Delsarte–Yudin bounds for 36 pure states on ℂP³ with the soft-core repulsion 1/(1 + (r/0.8)⁶)

N = 36 pure states of a system with 4 levels act as classical particles. Unit vectors x and y have the distance r = √(1 − |⟨x,y⟩|²). The energy E sums 1/(1 + (r/0.8)⁶) over all 630 pairs, and E₀ is its minimum. Particles may coincide.

Bounds are rounded outwards (lower ones down, upper ones up). Gaps and the slack on the trial come from the printed bounds.

Write 1/(1 + (r/0.8)⁶) as f(t), with t = |⟨x,y⟩|². The zonal polynomials of ℂP³ are P₁ = (4t − 1)/3, P₂ = (15t² − 10t + 1)/6, P₃ = (56t³ − 63t² + 18t − 1)/10, P₄ = (210t⁴ − 336t³ + 168t² − 28t + 1)/15, P₅ = (792t⁵ − 1650t⁴ + 1200t³ − 360t² + 40t − 1)/21, … By the addition theorem, each structure factor S_k = 1 + (1/18) Σ_pairs P_k(t) is a sum of squares. For h = Σ c_k P_k,
E = 648 c₀ − 18 h(1) + Σ_pairs (f − h) + 18 Σ_(k≥1) c_k S_k,
so E₀ ≥ 648 c₀ − 18 h(1) if h ≤ f and c₁, c₂, … ≥ 0. Numerically f = 0.412 + 0.748 P₁ + 0.159 P₂ − 0.290 P₃ − 0.139 P₄ + 0.0644 P₅ + 0.0605 P₆ + … The negative P₃ term rules out h = f.

Linear programs find h, and interval arithmetic proves h ≤ f. The dual optimum (uncertified) gives a particle w partners at each contact point t, and its first negative S_k shows the least degree worth trying next.
degree | t (w) with w ≥ 0.01 | f(t) | lower bound | next S_k ≤ −0.002 (k ≤ 14) | seconds
1 | 0.194 (33.5), 1 (1.5) | 0.334, 1 | 228.189 | – | 0.03

The best of 300 descents puts the particles on 16 sites, to within r = 0.02: 4 sites holding 3 and 12 sites holding 2. Between sites t runs from 0.159 to 0.244. Its S_k start 0.0097, 0.16, 4.1, 1.8, 2.1, 2.8. Its verified energy gives 228.189 ≤ E₀ ≤ 228.535. Random positions average 259.56, so the correlation energy (the amount that the upper bound saves) is 31.03. Relative to the correlation energy, the gap is 1.1% at degree 1.

A short certificate is exactly
h = 0.3799 + 0.62 P₁,
with h ≤ f proved on 10 subintervals. It has h(1) = 0.9999 against f(1) = 1, so E₀ ≥ 228.177. Its slack on the trial is 0.358. From unrounded values, S₁ supplies 30.2% of that. The table shares out the rest, assigning the trial's pairs to the nearest local minimum of f − h.
t | P₁ | f | h | pairs | share of slack
0.194 | −0.075 | 0.3336 | 0.3336 | 606 | 69.1%
1 | 1 | 1.0000 | 0.9999 | 24 | 0.7%

The same h gives E₀ ≥ 0.18995N² − 0.49995N for every N.
N | lower | trial's sites × occupancy | upper
34 | 202.583 | 2×3 + 14×2 | 202.817
35 | 215.190 | 3×3 + 13×2 | 215.495
36 | 228.177 | 4×3 + 12×2 | 228.535
37 | 241.543 | 5×3 + 11×2 | 241.939
38 | 255.289 | 6×3 + 10×2 | 255.706

Must particles come close? If all pairs have r ≥ r₀, h ≤ f is only needed there, and degree 14 gives E ≥ 228.244 for r₀ = 0.05, E ≥ 228.401 for r₀ = 0.1 and E ≥ 229.021 for r₀ = 0.2. The last exceeds the upper bound, so every ground state has a pair with r < 0.2.